16 electrons in a two-dimensional parabolic dot

N = 16 electrons have H = Σ½(pᵢ² + rᵢ²) + ΣV(rᵢⱼ) on ℝ², in oscillator units, with V = 1/r for each of 120 pair distances r. The ratio of the oscillator length to the effective Bohr radius is thus 1. E is the ground-state energy.

Bounds are rounded outwards (lower ones down, upper ones up), and the constants in the tangent bound in the safe direction. Gaps come from the printed numbers.

Filling shells gives 2 × 1 + 4 × 2 + 6 × 3 + 4 × 4 = 44 for V = 0, of which 43 is internal. Keeping fractions x of the internal kinetic energy and y of the trap leaves 43√(xy).

Tangent: convexity in r² gives 1/r ≥ 3/(2 × 3) − r²/(2 × 3³). Over 120 pairs that uses 16 × 1/3³ ≤ 0.59260 of the trap, so E ≥ 1 + 43√0.40740 + 180/3, at least 88.44.

Pairs: give them 0.2 of the kinetic energy and 0.69 of the trap, as 0.4p²/16 + 0.69r²/32 + 1/r each. Its levels are certified to be at least 0.5660 if even and 0.5692 if odd, and the Young diagram [2⁸] allows the most even pairs, (120 − 48)/2 = 36. So E ≥ 1 + 43√(0.8 × 0.31) + 36 × 0.5660 + 84 × 0.5692 ≥ 90.60. Giving them everything, as Hall and Post do, yields 87.03.

Onsager: centre a countercharge 16 on the centre of mass, ρ = 0, with surface density ∝ √(3.95² − ρ²). In the plane its potential is at least 12π(1 − ρ²/31.205)/3.95, and its self-energy is 76.8π/3.95. Spreading each electron on a sphere of radius 3.95/√48 costs at most √48/3.95. As field energy is positive, ΣV + 0.61170 × ½Σρᵢ² ≥ 1 × (91.623 − 28.064) up to rounding, so E ≥ 1 + 43√0.38830 + 63.559, at least 91.35.

From above, average the C(8, 4) determinants of least quanta at internal frequency Ω. By relative quanta q, with 1/r in units of √(πΩ/2):
q | pairs | ⟨1/r⟩ | product
0 | 479/32 | 1 | 14.969
1 | 5469/112 | 1/2 | 24.415
2 | 3159/224 | 1/2 | 7.051
3 | 1635/56 | 3/8 | 10.949
4 | 1255/224 | 3/8 | 2.101
5 | 765/112 | 5/16 | 2.134
6 | 15/32 | 5/16 | 0.146
The sum is 61.765, so the energy is 1 + 21.5(Ω + 1/Ω) + 77.411√Ω, and Ω = 0.54 gives E ≤ 109.32.

Relative to the shift 109.32 − 44, the gaps are 32% for the tangent, 29% for pairs and 28% for Onsager, so 91.35 ≤ E ≤ 109.32.

For other N:
N | free | tangent point | tangent bound | radius | Onsager | Ω | upper
8 | 16 | 2.5 | 28.27 | 3.4 | 26.90 | 0.6 | 34.15
15 | 40 | 2.95 | 79.53 | 3.9 | 81.55 | 0.54 | 98.10
17 | 48 | 3.05 | 97.64 | 4 | 101.53 | 0.53 | 120.93
32 | 122 | 3.65 | 275.59 | 4.75 | 305.64 | 0.48 | 348.42